Raising a lower bound with T1 and T2 operators, a few at a time: 8 electrons in 7 orbitals of molecular silicon dioxide

Molecular silicon dioxide (O₂Si, SMILES O=[Si]=O, with its heavy atoms numbered from the left). It lies along z. Bond lengths in Å: O1–Si, Si–O3 1.49. We keep 8 electrons in 7 localized RHF/cc-pVDZ orbitals, and freeze the other 22. Filled in the mean field: 1 = σ(O1–Si), 2 = πx(O1–Si), 3 = πy(O1–Si), 4 = πy(Si–O3). Empty: 5 = πx*(O1–Si–O3), 6 = πy*(O1–Si–O3), 7 = σ*(O1–Si).

Let a_p and b_p remove an up and a down electron from orbital p, and E_pq = a_p†a_q + b_p†b_q. Then H = Σ h_pq E_pq + ½ Σ (pq|rs) (E_pq E_rs − δ_qr E_ps) is defined by these rounded integrals, with h_pq = h_qp and (pq|rs) = (qp|rs) = (rs|pq). Any others are set to zero. That can drop small repulsion integrals, apart from their mean field, which we add to h. With that and the rounding, this H is only a model of the active space. Energies are in millihartree.
h11 = −4718, h22 = −3905, h33 = −3906, h44 = −2417, h55 = −2551, h66 = −2526, h77 = −3005, h17 = −627, h25 = −470, h34 = 31, h36 = −471, h46 = 64
(11|11) = 810, (11|22) = 631, (11|33) = 631, (11|44) = 226, (11|55) = 380, (11|66) = 380, (11|77) = 579, (22|22) = 653, (22|33) = 592, (22|44) = 196, (22|55) = 354, (22|66) = 335, (22|77) = 489, (33|33) = 653, (33|44) = 198, (33|55) = 335, (33|66) = 354, (33|77) = 489, (44|44) = 653, (44|55) = 335, (44|66) = 354, (44|77) = 243, (55|55) = 367, (55|66) = 335, (55|77) = 351, (66|66) = 367, (66|77) = 351, (77|77) = 468
(12|12) = 83, (13|13) = 83, (15|15) = 16, (16|16) = 16, (17|17) = 130, (23|23) = 30, (25|25) = 71, (26|26) = 7, (27|27) = 30, (34|34) = 2, (35|35) = 7, (36|36) = 71, (37|37) = 30, (45|45) = 7, (46|46) = 71, (47|47) = 3, (56|56) = 16, (57|57) = 35, (67|67) = 35
(11|17) = 158, (11|25) = 93, (11|34) = −7, (11|36) = 93, (11|46) = −38, (22|17) = 134, (22|25) = 131, (22|34) = −10, (22|36) = 114, (22|46) = −31, (33|17) = 134, (33|25) = 114, (33|34) = −11, (33|36) = 131, (33|46) = −34, (44|17) = −23, (44|25) = −31, (44|34) = −11, (44|36) = −34, (44|46) = 131, (55|17) = 4, (55|36) = 4, (55|46) = 4, (66|17) = 4, (66|25) = 4, (77|17) = 85, (77|25) = 52, (77|34) = −2, (77|36) = 52, (77|46) = −28
(12|15) = 6, (12|27) = 12, (12|57) = 38, (13|16) = 6, (13|37) = 12, (13|47) = −5, (13|67) = 38, (14|16) = −3, (14|37) = −3, (14|67) = 3, (15|27) = 20, (15|57) = −10, (16|37) = 20, (16|47) = 2, (16|67) = −10, (17|25) = 73, (17|34) = −9, (17|36) = 73, (23|26) = 8, (23|35) = 8, (23|45) = −2, (23|56) = 10, (25|34) = −6, (25|36) = 58, (25|46) = −4, (26|35) = 7, (26|56) = −3, (27|57) = −8, (34|36) = −8, (34|46) = −8, (35|56) = −3, (36|46) = −2, (37|47) = 2, (37|67) = −8, (45|56) = −3, (47|67) = −5

E₀ is the lowest energy of this finite-basis H for 8 electrons with total spin 0. ⟨H⟩ is linear in the moments γ_pq = ⟨E_pq⟩ and Γ(pq|rs) = ⟨E_pq E_rs⟩ − δ_qr γ_ps, the spin-free one- and two-electron reduced density matrices (RDMs). As H is real, we can take the state to be real, with γ_pq = γ_qp and Γ(pq|rs) = Γ(rs|pq) = Γ(qp|sr). Minimizing ⟨H⟩ over all values of the moments that meet a chosen set of necessary conditions is a semidefinite program, and gives a lower bound (the variational 2-RDM method, or bootstrap).

Our operators are the excitations E_pq, the triplet excitations M_pq = √6 b_p†a_q, the singlet pairs S_pq = b_q a_p + b_p a_q, the triplet pairs T_pq = √6 a_q a_p, the hole pairs S† and T†, and c_p = √2 a_p and c†. The square roots only clear fractions. Averaging a state over all directions of its spin leaves γ and Γ unchanged, so we always do so, for trial states too. Then γ and Γ determine the averages of our operators' products, through ⟨a_p†a_q⟩ = γ_pq/2, ⟨a_p†b_r†b_s a_q⟩ = [2Γ(pq|rs) + Γ(ps|rq)]/6 and ⟨a_p†a_r†a_s a_q⟩ = [Γ(pq|rs) − Γ(ps|rq)]/6, and the same with a and b exchanged.

The N-representability conditions that we impose are:
- Sum rules, two for the number of electrons and one for the total spin: Σ γ_pp = 8, Σ_r Γ(pq|rr) = 7γ_pq and Σ_r Γ(pr|rq) = −2γ_pq.
- The square O†O has ⟨O†O⟩ ≥ 0 for every real combination O of the operators in a chosen basis, so that their moment matrix ⟨A†B⟩ is positive semidefinite. It has a block for each type of operator, and the constant 1 counts as type E. Complete blocks give the P (S, T), Q (S†, T†) and G (E, M) conditions.

For a cubic operator O, the three-body terms cancel in the anticommutator {O†, O} = O†O + OO†, which we take as its square. So ⟨{O†, O}⟩ ≥ 0 is one more condition on the same moments (Erdahl). Cubic operators in the basis get blocks of their own, with entries ⟨{A†, B}⟩. The blocks Ec and Ma hold the products E_pq c_r (spin 1/2) and M_pq a_r (spin 3/2), and if complete they give the T2 condition. Sc and Ta hold S_pq c_r (spin 1/2) and T_pq a_r (spin 3/2), and give T1. Not all are independent, as S_pq c_r + S_qr c_p + S_rp c_q = 0.

This H is small enough to diagonalize, so we do that first. To make a trial state, we take the main kets of the exact lowest state, and optimize and round their amplitudes. This trial state, which we don't normalize, gives an upper bound. In its kets, pq creates the singlet pair a_p†b_q† + a_q†b_p†, and pp creates a_p†b_p†.
ψ = 1000|11 22 33 44⟩ − 67|11 22 33 66⟩ − 64|11 33 44 55⟩ − 63|11 22 44 66⟩ − 52|22 33 44 77⟩ − 42|11 25 36 44⟩ − 37|11 25 33 44⟩ − 35|11 22 36 44⟩ − 24|11 22 44 77⟩ − 24|11 33 44 77⟩ − 24|17 22 36 44⟩ − 24|17 25 33 44⟩ − 18|11 22 33 46⟩ + 16|12 33 44 57⟩ + 16|13 22 44 67⟩ − 12|11 25 44 66⟩ − 12|11 36 44 55⟩ + 9|11 23 44 56⟩ + 9|11 25 33 46⟩ − 8|11 22 34 66⟩ + 8|11 25 33 66⟩ − 7|17 22 44 66⟩ − 7|17 33 44 55⟩ − 6|11 22 33 55⟩ + 6|11 33 55 66⟩ − 6|22 33 44 55⟩ − 6|22 33 44 66⟩ − 5|11 33 44 66⟩ + 5|11 33 46 55⟩ − 5|17 25 36 44⟩ − 4|11 22 44 55⟩ − 4|11 25 34 66⟩ + 4|22 33 66 77⟩ + 4|22 44 66 77⟩ + 4|25 36 44 77⟩ + 4|33 44 55 77⟩ + 3|17 22 33 44⟩ + 3|17 25 33 66⟩ − 3|22 36 44 77⟩ − 3|25 33 44 77⟩ − 2|17 22 34 66⟩ + 2|17 25 33 46⟩ + 2|17 25 44 66⟩ + 2|17 36 44 55⟩ + 2|17 44 55 66⟩ + 2|25 44 66 77⟩ + 2|36 44 55 77⟩ + |15 26 37 44⟩ + |16 27 35 44⟩
Its energy is U ≈ −17673.718, and its correlation energy, counted from its first ket, is 51. The orbitals hold 1.98, 1.97, 1.97, 1.99, 0.03, 0.04 and 0.02 electrons. By the gap we mean U minus the lower bound, and by a gain or loss a rise or fall of the lower bound. We also use E₀ to judge our progress and decide when to stop.

We start with every linear and quadratic operator in the basis. The bound is then −17680.80.

At each step we look for single operators or small groups that would rule out the current minimizer, and shortlist them, mainly by cheap estimates that use ψ. We try each candidate by solving again, and keep the one that raises the bound most per operator. Those that we show or work through are picked afterwards: the winner, and a sample that favours large gains and violations. Choices are made before rounding, and ties or very near ties are broken arbitrarily. Gains, losses and computed bounds follow from the rounded gaps, so a very small gain or loss shows as zero. Moments, matrix entries, weights and other diagnostics are each rounded from unrounded values, so they can disagree in the last digits, or show as zero when small. Numbers are computed in floating point unless they are called proved. Proved bounds are rounded outwards, and the windows between them come from the printed numbers, as do percentages. By the minimizer we mean the optimal moments, taken near their analytic centre if they aren't unique.

The dual solution is a certificate: it writes ⟨H⟩ as the bound plus nonnegative terms, such as weighted squares. A term's slack is its value in ψ, so the slacks add up to the gap and show where the bound, or ψ, falls short. In a tight certificate, an operator's square can therefore have a large weight only if the operator nearly annihilates ψ. A certificate's split into squares isn't unique, so squares that we quote in different places can come from different splits. If a square averages to −v at the minimizer, forcing it up to zero should raise the bound by about kv²/2, where k is its stiffness. A new operator often gains more than that, since it allows other squares too. One extra solve gives the stiffness of every square: 1/k = gᵀ(∇²Φ)⁻¹g, where g is the gradient of that average with respect to the independent moments, and Φ = −μ Σ log det is the interior-point solver's barrier, summed over the blocks and scalar inequalities, at the central path's point with μ = gap/200.

Step 1. The gap is 7.08. We try 28 candidates, and show 8.
Terms with most slack, taking at most one from each block: the square of E11 + 0.99 E33 + 0.97 E22 − 5.88 + … with weight 120 has 1.4; the square of S44† + 0.22 S46† − 0.14 S11† − 0.12 S36† + … with weight 115 has 0.6; the square of T45† − 0.14 T24† − 0.11 T26† − 0.07 T23† + … with weight 20 has 0.6.
(a) The minimizer has γ66 = 0.040 (0.035 in ψ) and Γ(44|66) = 0.035 (0.051 in ψ). For A = T34a6,
⟨{A†, A}⟩ = 6 − 3γ33 − 3γ44 − 3γ66 + Γ(33|44) + Γ(33|66) − Γ(34|43) − Γ(36|63) + Γ(44|66) − Γ(46|64) = −0.0068
So O = A has ⟨{O†, O}⟩ = −0.0068, against 0.0023 in ψ.
Adding T34a6 would give the enlarged matrix the lowest eigenvalue −0.0068, whose eigenvector's square has stiffness 3700, which suggests a gain of 0.09. It gains 0.08.
(b) The minimizer has γ55 = 0.040 (0.026 in ψ) and γ66 = 0.040 (0.035 in ψ). For A = T45a6 and B = T23a4,
⟨{A†, A}⟩ = 6 − 3γ44 − 3γ55 − 3γ66 + Γ(44|55) + Γ(44|66) − Γ(45|54) − Γ(46|64) + Γ(55|66) − Γ(56|65) = −0.017
⟨{A†, B}⟩ = Γ(25|36) − Γ(26|35) = −0.26, ⟨{B†, B}⟩ = 6 − 3γ22 − 3γ33 − 3γ44 + Γ(22|33) + Γ(22|44) − Γ(23|32) − Γ(24|42) + Γ(33|44) − Γ(34|43) = 5.82
So O = A + 0.05B has ⟨{O†, O}⟩ = −0.028, against 0.0029 in ψ.
Adding T23a4 and T45a6 would give eigenvalue −0.029 and stiffness 3000, so we expect 1.3. They gain 1.55, and separately they gain 0.00 and 0.49.
Gains from other candidates: E26c4 → 0.19; M24a6 → 0.02; M34a5, M42a6 and M62a4 → 1.15; M63a6 → 0.02; S44c3 and S66c3 → 0.32; T45a6 → 0.49.
We keep T23a4 and T45a6. To see why T45a6 and T23a4 go together, note that T45a6|11 25 36 44⟩ = T23a4|11 22 33 44⟩. These kets have amplitudes −42 and 1000 in ψ, so they cancel in T45a6 + 0.042 T23a4. Its square averages to 0.0025 in ψ, against 0.012 for T45a6 alone. The new certificate has T23a4 in the square of T45a6 + 0.04 T23a4, with weight 107.

Step 2. The gap is 5.53. We try 20 candidates.
The off-diagonal moments that lower the minimizer's energy most, relative to ψ, are Γ(44|46) = −0.054 (−0.038 in ψ; coefficient 262 in ⟨H⟩, counting every term with this moment), Γ(46|46) = −0.18 (−0.13 in ψ; coefficient 71 in ⟨H⟩) and Γ(25|33) = −0.136 (−0.124 in ψ; coefficient 228 in ⟨H⟩).
As a check, we then solve for each operator not yet in block Ta, with these gains: T12a3 → 0.00; T12a4 → 0.00; T12a5 → 0.00; T12a6 → 0.00; T12a7 → 0.00; T13a4 → 0.00; T13a5 → 0.00; T13a6 → 0.00; T13a7 → 0.00; T14a5 → 0.00; T14a6 → 0.00; T14a7 → 0.00; T15a6 → 0.00; T15a7 → 0.00; T16a7 → 0.00; T23a5 → 0.00; T23a6 → 0.03; T23a7 → 0.00; T24a5 → 0.02; T24a6 → 0.25; T24a7 → 0.00; T25a6 → 0.00; T25a7 → 0.00; T26a7 → 0.00; T34a5 → 0.26; T34a6 → 0.15; T34a7 → 0.00; T35a6 → 0.00; T35a7 → 0.00; T36a7 → 0.00; T45a7 → 0.00; T46a7 → 0.00; T56a7 → 0.00.
The best of these is also the best of our candidates. We keep T34a5, which takes three electrons from πy(O1–Si), πy(Si–O3) and πx*(O1–Si–O3). Since T34a5 takes an electron from the nearly empty πx*(O1–Si–O3), and its adjoint puts an electron into the nearly full πy(Si–O3), both nearly annihilate ψ, and its square averages to only 0.063 there. The new certificate has T34a5 in the square of T45a6 − 0.13 T34a5 + 0.03 T23a4, with weight 123, and its cross terms with T34a5 supply −33 of the coefficient −68 of Γ(36|44) in ⟨H⟩.

Step 3. The gap is 5.27. We try 20 candidates, and show 8.
Terms with most slack: the square of E33 + 0.95 E22 + 0.86 E36 − 5.43 + … with weight 103 has 0.7; the square of S45† + 0.1 S26† + 0.07 S35† + 0.06 S23† + … with weight 37 has 0.32; the square of M65 + 0.96 M32 − 0.81 M56 − 0.77 M23 + … with weight 5.6 has 0.31.
The minimizer has Γ(44|66) = 0.038 (0.051 in ψ) and Γ(16|61) = −0.0365 (−0.0345 in ψ; coefficient 16 in ⟨H⟩). For A = E16c4,
⟨{A†, A}⟩ = 2γ11 − Γ(11|44) + 2Γ(16|61) + Γ(44|66) = −0.0014
So O = A has ⟨{O†, O}⟩ = −0.0014, against 0.0022 in ψ.
Adding E16c4 would give eigenvalue −0.0014 and stiffness 2700, so we expect less than 0.01. It gains 0.00.
Other candidates:
add | lowest eigenvector of the enlarged matrix | eigenvalue −v | eigenvector's square in ψ | k | kv²/2 | gain
E26c4 | E26c4 | −0.0038 | 0.0069 | 1200 | 0.01 | 0.01
M32a4, M45a6, M64a5 | 0.8 M64a5 − 0.5 M32a4 + 0.08 M45a6 | −0.026 | 0.015 | 1100 | 0.37 | 0.48
M43a6, M63a4 | M43a6 − 0.09 M63a4 | −0.021 | 0.010 | 1200 | 0.26 | 0.25
M52a5 | M52a5 | −0.0041 | 0.0039 | 1100 | 0.01 | 0.01
S44c3, S66c3 | S66c3 + 0.09 S44c3 | −0.025 | 0.012 | 710 | 0.22 | 0.22
T24a6 | 0.7 T24a6 + 0.6 T34a5 + 0.4 T45a6 + … | −0.0080 | 0.0023 | 6100 | 0.20 | 0.33
T34a6 | T34a6 | −0.0076 | 0.0023 | 3600 | 0.10 | 0.13
We keep T24a6, which takes three electrons from πx(O1–Si), πy(Si–O3) and πy*(O1–Si–O3). Since T24a6 takes an electron from the nearly empty πy*(O1–Si–O3), and its adjoint puts an electron into the nearly full πy(Si–O3), both nearly annihilate ψ, and its square averages to only 0.062 there. The new certificate has T24a6 in the square of T24a6 + 0.97 T34a5 + 0.23 T45a6 + …, with weight 35, and its cross terms with T24a6 supply −16 of the coefficient −62 of Γ(25|44) in ⟨H⟩.

Step 4. The gap is 4.94. We try 19 candidates, and show 8.
The minimizer has Γ(46|46) = −0.18 (−0.13 in ψ; coefficient 71 in ⟨H⟩) and Γ(33|66) = 0.029 (0.037 in ψ). For A = S66c3 and B = S44c3,
⟨{A†, A}⟩ = 8 − 4γ33 − 8γ66 + 4Γ(33|66) + 4Γ(66|66) = 0.040
⟨{A†, B}⟩ = 4Γ(46|46) = −0.71, ⟨{B†, B}⟩ = 8 − 4γ33 − 8γ44 + 4Γ(33|44) + 4Γ(44|44) = 7.86
So O = A + 0.1B has ⟨{O†, O}⟩ = −0.023, against 0.015 in ψ.
Adding S44c3 and S66c3 would give eigenvalue −0.024 and stiffness 770, so we expect 0.22. They gain 0.24, though neither helps alone.
Other candidates:
add | eigenvector | −v | in ψ | k | kv²/2 | gain
E26c4 | E26c4 | −0.0046 | 0.0069 | 1200 | 0.01 | 0.02
M43a6, M63a4 | M43a6 − 0.09 M63a4 | −0.022 | 0.0088 | 1300 | 0.31 | 0.36
S26c5, S44c3, S66c3 | S66c3 + 0.3 S26c5 + 0.09 S44c3 | −0.028 | 0.010 | 890 | 0.35 | 0.35
T23a5 | T23a5 | −0.0026 | 0.0019 | 2400 | 0.01 | 0.02
T23a6 | T23a6 − 0.1 T24a6 − 0.1 T45a6 + 0.08 T34a5 + … | −0.0030 | 0.027 | 1100 | <0.01 | 0.01
T34a6 | T34a6 | −0.0070 | 0.0023 | 3300 | 0.08 | 0.08
T35a6 | 0.7 T34a5 + 0.7 T24a6 − 0.2 T35a6 − 0.03 T45a6 + … | −0.0021 | 0.0029 | 8600 | 0.02 | 0.04
We keep M43a6 and M63a4. Note that M43a6|11 22 33 66⟩ = −M63a4|11 22 33 44⟩. These kets have amplitudes −67 and 1000 in ψ, so they cancel in M43a6 − 0.067 M63a4. Its square averages to 0.0058 in ψ, against 0.032 for M43a6 alone. The new certificate has M63a4 in the square of M43a6 − 0.08 M63a4, with weight 31, and its cross terms with M63a4 supply 16 of the coefficient 71 of Γ(46|46) in ⟨H⟩.

Step 5. The gap is 4.58. We try 48 candidates, and show 8.
Slack in each block or other part of the certificate, leaving out any that rounds to zero: E 2.05, M 0.37, S 0.12, S† 0.75, T† 0.81, Ma 0.23, Ta 0.25.
The minimizer has Γ(44|46) = −0.047 (−0.038 in ψ; coefficient 262 in ⟨H⟩). For A = M42a4, B = M42a6 and C = M43a5,
⟨{A†, A}⟩ = 3γ44 − Γ(22|44) − 2Γ(24|42) − 3Γ(44|44) = 0.002
⟨{A†, B}⟩ = Γ(22|46) − Γ(24|62) − 3Γ(44|46) = 0.027, ⟨{B†, B}⟩ = 3γ44 − 2Γ(22|44) + Γ(22|66) − Γ(24|42) − Γ(26|62) − 2Γ(44|66) − Γ(46|64) = 0.065
⟨{A†, C}⟩ = Γ(23|45) − Γ(25|43) = −0.001, ⟨{B†, C}⟩ = Γ(23|65) − Γ(25|63) = −0.059, ⟨{C†, C}⟩ = 3γ44 − 2Γ(33|44) + Γ(33|55) − Γ(34|43) − Γ(35|53) − 2Γ(44|55) − Γ(45|54) = 0.10
So O = A − 0.6B − 0.3C has ⟨{O†, O}⟩ = −0.019, against 0.0086 in ψ.
Adding M42a4, M42a6 and M43a5 would give eigenvalue −0.013 and stiffness 1100, so we expect 0.09. They gain 0.08, though none of them helps alone.
Other candidates:
add | eigenvector | −v | in ψ | k | kv²/2 | gain
M14a7 | M43a6 − 0.2 M14a7 − 0.09 M63a4 | −0.0031 | 0.0073 | 19000 | 0.09 | 0.09
M24a5, M52a4 | 0.9 M24a5 − 0.4 M43a6 + 0.07 M52a4 + 0.04 M63a4 | −0.016 | 0.028 | 570 | 0.07 | 0.15
M33a4 | M43a6 + 0.09 M33a4 − 0.09 M63a4 | −0.00046 | 0.0070 | 22000 | <0.01 | 0.01
M34a5, M42a6, M62a4 | 0.8 M34a5 − 0.6 M42a6 + 0.09 M62a4 | −0.015 | 0.024 | 910 | 0.10 | 0.08
S22c5, S26c3 | 0.8 S22c5 + 0.6 S26c3 | −0.0079 | 0.013 | 1200 | 0.04 | 0.04
S34c6, S46c3, S66c3 | 0.8 S34c6 − 0.6 S46c3 + 0.3 S66c3 | −0.010 | 0.0044 | 1300 | 0.07 | 0.08
T34a6 | T34a6 | −0.0075 | 0.0023 | 3500 | 0.10 | 0.10
We keep T34a6, which takes three electrons from πy(O1–Si), πy(Si–O3) and πy*(O1–Si–O3).

Step 6. The gap is 4.48. We try 48 candidates, and show 7.
(a) The minimizer has γ55 = 0.036 (0.026 in ψ) and Γ(22|22) = 1.948 (1.956 in ψ). For A = S22c5 and B = S26c3,
⟨{A†, A}⟩ = 8 − 8γ22 − 4γ55 + 4Γ(22|22) + 4Γ(22|55) = −0.005
⟨{A†, B}⟩ = 2Γ(26|53) = −0.014, ⟨{B†, B}⟩ = 4 − 2γ22 − 2γ33 − 2γ66 + Γ(22|33) + 2Γ(22|66) + 2Γ(26|62) + Γ(33|66) = 0.013
So O = A + 0.5B has ⟨{O†, O}⟩ = −0.016, against 0.012 in ψ.
Adding S22c5 and S26c3 would give eigenvalue −0.012 and stiffness 1000, so we expect 0.07. They gain 0.09, and separately they gain 0.01 and 0.00.
(b) The minimizer has Γ(46|46) = −0.160 (−0.131 in ψ; coefficient 71 in ⟨H⟩). For A = M43a6, B = M14a7 and C = M63a4,
⟨{A†, A}⟩ = 3γ44 − 2Γ(33|44) + Γ(33|66) − Γ(34|43) − Γ(36|63) − 2Γ(44|66) − Γ(46|64) = 0.0396
⟨{A†, B}⟩ = 0, ⟨{B†, B}⟩ = 3γ11 − 2Γ(11|44) − 2Γ(11|77) − Γ(14|41) − Γ(17|71) + Γ(44|77) − Γ(47|74) = 0.045
⟨{A†, C}⟩ = −3Γ(46|46) = 0.481, ⟨{B†, C}⟩ = 2Γ(16|37) + Γ(17|36) = −0.149, ⟨{C†, C}⟩ = 3γ66 + Γ(33|44) − 2Γ(33|66) − Γ(34|43) − Γ(36|63) − 2Γ(44|66) − Γ(46|64) = 5.85
So O = A − 0.3B − 0.1C has ⟨{O†, O}⟩ = −0.0030, against 0.011 in ψ.
Adding M14a7 would give eigenvalue −0.0033 and stiffness 18000, so we expect 0.10. It gains 0.10.
Gains from other candidates: M24a5 → 0.04; M24a5 and M42a5 → 0.16; M34a6 → 0.01; M41a7 → 0.06; T46a7 → 0.07.
We keep M14a7, which takes two electrons from πy(Si–O3) and σ*(O1–Si) and puts one into σ(O1–Si).

Step 7. The gap is 4.38. We try 48 candidates, and show 5.
Gains from some candidates: M24a5 and M42a5 → 0.13; M42a4, M42a6 and M43a5 → 0.13; S22c5 and S26c3 → 0.09; S22c5 and S36c2 → 0.04; T24a5 → 0.07.
A larger group can help where its members can't. So when progress is slow, we may also add many of a block's operators at once, and repeatedly drop those that the certificate needs least. Of the groups along the way that are small enough for one step (never over 14) and keep over 15% of the gain that the pruning starts with, we take the one that gains most per operator. Blocks that are hardly violated or lack fewer than four operators are left out. A dash means that the operators added gain too little to be worth pruning, or that pruning left no such group. In blocks Ec, Ma and Sc the pruning starts from only 64 of the missing operators.
block | lowest eigenvalue if complete | missing operators | gain from all | group left by pruning | its gain | per operator
Ec | −0.046 | 343 | 4.05 | E11c6, E22c4, E33c4, E44c4, E46c4, E46c6, E66c4 | 0.48 | 0.069
Ma | −0.033 | 144 | 2.50 | M24a5, M34a6, M52a4, M71a4 | 0.41 | 0.10
Sc | −0.037 | 147 | 2.09 | S13c4, S22c4, S25c6, S26c5, S34c5, S44c1, S44c3, S44c5, S46c5, S55c4, S66c1, S66c3, S67c3, S67c4 | 0.26 | 0.019
Ta | −0.0079 | 30 | 0.52 | T24a5, T46a7 | 0.14 | 0.070
We keep M24a5, M34a6, M52a4 and M71a4.

Step 8. The gap is 3.97. We try 48 candidates, and show 9.
Off the diagonal, the energy is lowered most by Γ(44|46) = −0.050 (−0.038 in ψ; coefficient 262 in ⟨H⟩), Γ(25|33) = −0.133 (−0.124 in ψ; coefficient 228 in ⟨H⟩), Γ(46|46) = −0.155 (−0.131 in ψ; coefficient 71 in ⟨H⟩) and Γ(11|25) = −0.122 (−0.114 in ψ; coefficient 186 in ⟨H⟩).
The minimizer has Γ(24|42) = −1.955 (−1.963 in ψ; coefficient 0 in ⟨H⟩) and γ25 = −0.060 (−0.056 in ψ; coefficient −940 in ⟨H⟩). For A = M24a6, B = M34a5 and C = M54a6,
⟨{A†, A}⟩ = 3γ22 − 2Γ(22|44) − 2Γ(22|66) − Γ(24|42) − Γ(26|62) + Γ(44|66) − Γ(46|64) = 0.000
⟨{A†, B}⟩ = −2Γ(23|56) − Γ(26|53) = 0.010, ⟨{B†, B}⟩ = 3γ33 − 2Γ(33|44) − 2Γ(33|55) − Γ(34|43) − Γ(35|53) + Γ(44|55) − Γ(45|54) = 0.03
⟨{A†, C}⟩ = 3γ25 − Γ(24|45) − 2Γ(25|44) − 2Γ(25|66) − Γ(26|65) = −0.019, ⟨{B†, C}⟩ = −3Γ(35|65) = 0.000, ⟨{C†, C}⟩ = 3γ55 − 2Γ(44|55) + Γ(44|66) − Γ(45|54) − Γ(46|64) − 2Γ(55|66) − Γ(56|65) = 0.06
So O = A − 0.3B + 0.3C has ⟨{O†, O}⟩ = −0.0093, against 0.014 in ψ.
Adding M24a6, M34a5 and M54a6 would give eigenvalue −0.0079 and stiffness 1300, so we expect 0.04. They gain 0.03, and separately they gain 0.00, 0.00 and 0.00.
Other candidates:
add | eigenvector | −v | in ψ | k | kv²/2 | gain
E44c5, E45c4, E65c4 | 0.9 E45c4 + 0.4 E44c5 − 0.2 E65c4 | −0.0060 | 0.0023 | 4300 | 0.08 | 0.08
M54a5 | 0.7 M24a5 + 0.7 M34a6 + 0.3 M54a5 − 0.2 M43a6 + … | −0.0039 | 0.014 | 5000 | 0.04 | 0.09
M64a6 | 0.8 M34a6 + 0.4 M43a6 + 0.2 M24a5 + 0.2 M64a6 + … | −0.0017 | 0.0043 | 6600 | 0.01 | 0.01
S22c5 | S22c5 | −0.0053 | 0.0053 | 540 | 0.01 | 0.00
T13a4, T46a7 | T46a7 − 0.02 T13a4 | −0.0047 | 0.0013 | 2000 | 0.02 | 0.02
T15a7 | 0.6 T34a5 − 0.5 T45a6 + 0.5 T24a6 − 0.2 T15a7 + … | −0.00032 | 0.0019 | 63000 | <0.01 | 0.01
T24a5 | 0.8 T34a6 − 0.6 T24a5 | −0.0035 | 0.0027 | 7500 | 0.05 | 0.09
T35a6 | 0.7 T34a5 + 0.7 T24a6 − 0.2 T35a6 − 0.05 T45a6 | −0.0015 | 0.0029 | 12000 | 0.01 | 0.04
We keep M54a5, which takes two electrons from πy(Si–O3) and πx*(O1–Si–O3) and puts one into πx*(O1–Si–O3).

Step 9. The gap is 3.88. We try 48 candidates, and show 6.
Terms with most slack: the square of E17 + 0.86 E22 + 0.76 E36 − 4.58 + … with weight 155 has 0.5; the square of M43a6 − 0.74 M24a5 − 0.68 M34a6 − 0.36 M14a7 + … with weight 26 has 0.5.
The minimizer has γ55 = 0.034 (0.026 in ψ). For A = S22c5,
⟨{A†, A}⟩ = 8 − 8γ22 − 4γ55 + 4Γ(22|22) + 4Γ(22|55) = −0.0047
So O = A has ⟨{O†, O}⟩ = −0.0047, against 0.0053 in ψ.
Adding S22c5 would give eigenvalue −0.0047 and stiffness 510, so we expect 0.01. It gains 0.01.
Other candidates:
add | eigenvector | −v | in ψ | k | kv²/2 | gain
E44c5, E45c4, E65c4 | 0.9 E45c4 + 0.4 E44c5 − 0.2 E65c4 | −0.0061 | 0.0019 | 4200 | 0.08 | 0.07
M42a4, M42a6, M52a5 | 0.8 M42a4 − 0.5 M52a5 − 0.2 M42a6 | −0.014 | 0.0035 | 970 | 0.10 | 0.10
M42a4, M52a5 | 0.7 M42a4 − 0.7 M52a5 | −0.0089 | 0.0038 | 840 | 0.03 | 0.04
T23a5 | 0.8 T23a5 + 0.6 T34a6 | −0.0013 | 0.0020 | 6200 | 0.01 | 0.02
T24a5 | 0.7 T34a6 − 0.7 T24a5 | −0.0039 | 0.0028 | 7000 | 0.05 | 0.11
We keep T24a5, which takes three electrons from πx(O1–Si), πy(Si–O3) and πx*(O1–Si–O3). The new certificate has T24a5 in the square of T34a6 − 0.45 T24a5, with weight 45.

Step 10. The gap is 3.77. We try 44 candidates, and show 10.
The minimizer has γ46 = −0.046 (−0.036 in ψ; coefficient 128 in ⟨H⟩) and Γ(34|63) = 0.047 (0.037 in ψ; coefficient −16 in ⟨H⟩). For A = M43a6, B = M63a6, C = M34a6 and D = M14a7,
⟨{A†, A}⟩ = 3γ44 − 2Γ(33|44) + Γ(33|66) − Γ(34|43) − Γ(36|63) − 2Γ(44|66) − Γ(46|64) = 0.0416
⟨{A†, B}⟩ = 3γ46 − 2Γ(33|46) − Γ(34|63) − 3Γ(46|66) = −0.01288, ⟨{B†, B}⟩ = 3γ66 − Γ(33|66) − 2Γ(36|63) − 3Γ(66|66) = 0.0050
⟨{A†, C}⟩ = −3Γ(34|34) = −0.03216, ⟨{B†, C}⟩ = −3Γ(34|36) = 0.00798, ⟨{C†, C}⟩ = 3γ33 − 2Γ(33|44) − 2Γ(33|66) − Γ(34|43) − Γ(36|63) + Γ(44|66) − Γ(46|64) = 0.0328
⟨{A†, D}⟩ = 0, ⟨{B†, D}⟩ = 0, ⟨{C†, D}⟩ = −2Γ(13|67) − Γ(17|63) = 0.0198, ⟨{D†, D}⟩ = 3γ11 − 2Γ(11|44) − 2Γ(11|77) − Γ(14|41) − Γ(17|71) + Γ(44|77) − Γ(47|74) = 0.055
So O = A + B + 0.9C − 0.3D has ⟨{O†, O}⟩ = −0.0019, against 0.011 in ψ.
Adding M63a6 would give eigenvalue −0.0010 and stiffness 5200, so we expect less than 0.01. It gains 0.01.
Other candidates:
add | eigenvector | −v | in ψ | k | kv²/2 | gain
E44c5, E45c4 | 0.9 E45c4 + 0.4 E44c5 | −0.0036 | 0.0015 | 4400 | 0.03 | 0.04
M11a6 | 0.8 M43a6 − 0.4 M14a7 + 0.4 M34a6 + 0.1 M11a6 + … | −0.00062 | 0.0059 | 13000 | <0.01 | 0.01
T14a7 | 0.9 T34a6 + 0.4 T14a7 − 0.2 T24a5 | −0.0016 | 0.0022 | 27000 | 0.03 | 0.06
M33a4 | 0.9 M34a6 + 0.3 M24a5 + 0.2 M33a4 + 0.2 M43a6 + … | −0.0030 | 0.0042 | 7200 | 0.03 | 0.06
M42a4, M42a6 | M42a4 − 0.3 M42a6 | −0.011 | 0.0042 | 1500 | 0.09 | 0.10
M42a4, M42a6, M43a5 | 0.9 M42a4 − 0.4 M42a6 − 0.2 M43a5 | −0.014 | 0.0036 | 1400 | 0.14 | 0.15
M42a4, M52a5 | 0.7 M42a4 − 0.7 M52a5 | −0.011 | 0.0038 | 850 | 0.05 | 0.06
M43a4 | 0.8 M43a6 + 0.4 M34a6 − 0.4 M43a4 − 0.3 M14a7 + … | −0.0023 | 0.0037 | 6200 | 0.02 | 0.03
S22c5 | S22c5 | −0.0089 | 0.0053 | 520 | 0.02 | 0.02
We keep T14a7, which takes three electrons from σ(O1–Si), πy(Si–O3) and σ*(O1–Si). The new certificate has T14a7 in the square of T34a6 − 0.45 T24a5 + 0.3 T14a7, with weight 49, and its cross terms with T14a7 supply 29 of the coefficient 76 of Γ(13|76) in ⟨H⟩.

Step 11. The gap is 3.71. We try 39 candidates, and show 11.
(a) The minimizer has Γ(45|54) = −0.0283 (−0.0254 in ψ; coefficient 7 in ⟨H⟩) and Γ(44|55) = 0.047 (0.051 in ψ). For A = E45c4, B = E44c5 and C = E56c4,
⟨{A†, A}⟩ = 2γ44 − Γ(44|44) + Γ(44|55) + 2Γ(45|54) = 1.9775
⟨{A†, B}⟩ = −γ44 − Γ(44|44) = −3.9642, ⟨{B†, B}⟩ = 2γ44 + 2Γ(44|44) = 7.928
⟨{A†, C}⟩ = 2Γ(45|65) = 0.011, ⟨{B†, C}⟩ = −Γ(45|65) = −0.006, ⟨{C†, C}⟩ = 2γ55 − Γ(44|55) + Γ(44|66) + 2Γ(56|65) = 0.05
So O = A + 0.5B − 0.2C has ⟨{O†, O}⟩ = −0.0059, against 0.0035 in ψ.
Adding E44c5, E45c4 and E56c4 would give eigenvalue −0.0048 and stiffness 3800, so we expect 0.04. They gain 0.07, though none of them helps alone.
(b) The minimizer has γ55 = 0.034 (0.026 in ψ) and Γ(22|33) = 3.888 (3.904 in ψ). For A = T23a5,
⟨{A†, A}⟩ = 6 − 3γ22 − 3γ33 − 3γ55 + Γ(22|33) + Γ(22|55) − Γ(23|32) − Γ(25|52) + Γ(33|55) − Γ(35|53) = −0.0031
So O = A has ⟨{O†, O}⟩ = −0.0031, against 0.0019 in ψ.
Adding T23a5 would give eigenvalue −0.0031 and stiffness 3400, so we expect 0.02. It gains 0.02.
(c) The minimizer has Γ(55|55) = 0.021 (0.009 in ψ) and Γ(24|42) = −1.954 (−1.963 in ψ; coefficient 0 in ⟨H⟩). For A = M42a4 and B = M52a5,
⟨{A†, A}⟩ = 3γ44 − Γ(22|44) − 2Γ(24|42) − 3Γ(44|44) = −0.003
⟨{A†, B}⟩ = −Γ(44|55) − 2Γ(45|54) = 0.009, ⟨{B†, B}⟩ = 3γ55 − Γ(22|55) − 2Γ(25|52) − 3Γ(55|55) = −0.001
So O = A − 0.9B has ⟨{O†, O}⟩ = −0.020, against 0.0068 in ψ.
Adding M42a4 and M52a5 would give eigenvalue −0.012 and stiffness 830, so we expect 0.06. They gain 0.07, and separately they gain 0.01 and 0.00.
Gains from other candidates: E44c5, E45c4 and E65c4 → 0.09; M33a4 → 0.06; M42a4 and M42a6 → 0.10; M42a5 → 0.02; M52a5 → 0.00; M55a6 → 0.01; S22c5 → 0.02; T46a7 → 0.01.
We keep M33a4, which takes two electrons from πy(O1–Si) and πy(Si–O3) and puts one into πy(O1–Si).

At steps 4, 5 and 8 we also tried adding many operators at once and pruning them, but got no better small group. With 16 operators added, the bound is −17677.37 and the gap is 3.65. We stop here, after trying two more steps and undoing them, because they gain little per operator. The first one's best candidate, M24a6, M53a4 and M54a6, found by adding many operators at once and pruning them, would gain 0.14, which is only 0.047 per operator.

To judge what completing one block would gain, we can add up kv²/2 over the negative eigenvectors that it would have at the last minimizer:
block | lowest eigenvalue | Σ kv²/2 | gain
Ma | −0.025 | 2.1 | 1.77
Sc | −0.025 | 1.1 | 1.47
Ta | −0.0051 | 0.07 | 0.15
Completing every cubic block would leave a gap of 0.320.

Call an orbital full if it holds over 1.5 electrons in ψ, empty if under 0.5, and otherwise half-full. This is what the bound loses when a whole class of operators is taken out of the basis, leaving aside the constant and any linear operators:
block | takes electrons from | puts them into | operators | loss
Ma | empty, full | full | 4 | 1.14
Ma | full, full | full | 1 | 0.06
Ma | full, full | empty | 3 | 0.80
Ma | empty, full | empty | 1 | 0.11
Ta | empty, full, full | – | 5 | 0.98
Ta | full, full, full | – | 1 | 1.11
Ta | empty, empty, full | – | 1 | 1.55

A cheaper search takes the candidate with the highest score per operator at each step, without trying the others. Let −v be the lowest eigenvalue that the candidate's block would have at the minimizer, and s the average in ψ of that eigenvector's square. To offset the factors √6, we divide the violations in blocks Ma and Ta by 1.5 before comparing them. From the same start, each score picks up to 13 operators, and stops sooner if it finds no candidate that fits. These are its picks, and the gap after each:
By the violation v: S44c3 and S66c3 → 6.76; E26c4 → 6.60; S23c4 and S56c4 → 6.15; S22c4 and S55c4 → 5.85; E16c4 → 5.66; S45c6 → 5.57; E14c6 → 5.38; S44c6 → 5.36; E53c4 → 5.16; S66c4 → 5.12.
By the relative violation v/(v + s): T34a6 → 7.00; E26c4 → 6.87; T24a5 → 6.70; E53c4 → 6.59; T13a7 → 6.48; S27c1 → 6.40; E24c6 → 6.25; E54c3 → 6.12; E24c4 → 5.95; E23c4 → 5.92; M52a5 → 5.90; M71a5 → 5.86; E16c4 → 5.84.
By their product v²/(v + s): S44c3 and S66c3 → 6.76; E26c4 → 6.60; S23c4 and S56c4 → 6.15; S22c4 and S55c4 → 5.85; E16c4 → 5.66; E53c4 → 5.39; T23a4 and T45a6 → 4.87; E56c4 → 4.80; S26c4 → 4.73.
By the estimate kv²/2, capped at gap × v/(v + s): T23a4 and T45a6 → 5.53; T34a6 → 5.38; M43a6 and M63a4 → 5.10; T34a5 → 4.83; T24a6 → 4.48; M14a7 → 4.38; M42a4, M42a6 and M43a5 → 4.25; M34a5 and M62a4 → 4.14.
The search above, which also added many operators at once and pruned them, left 3.88 after 13 operators.

The sum-of-squares certificate for the conditions that we chose, rounded to rational numbers and verified in exact arithmetic, proves E₀ ≥ −17677.37. These are some of its main squares:
weight | operator | slack
454 | E17 + 0.29 E11 + 0.28 E22 − 1.68 + … | 0.28
95 | E36 + 0.81 E25 + 0.77 E22 − 3.52 + … | 0.27
110 | T45a6 − 0.11 T34a5 + 0.06 T24a6 + 0.04 T23a4 | 0.05
32 | T34a5 + 0.98 T24a6 + … | 0.17
31 | M43a6 − 0.57 M24a5 − 0.39 M14a7 − 0.38 M34a6 + … | 0.39
20 | M34a6 + 0.47 M24a5 + 0.22 M33a4 + 0.18 M54a5 + … | 0.16

With the trial state, we have proved −17677.37 ≤ E₀ ≤ −17673.71, a window of 3.66, or 7.2% of ψ's correlation energy. Our earlier diagonalization gave E₀ ≈ −17673.88, so the lower bound is off by 3.49 and the upper by 0.17.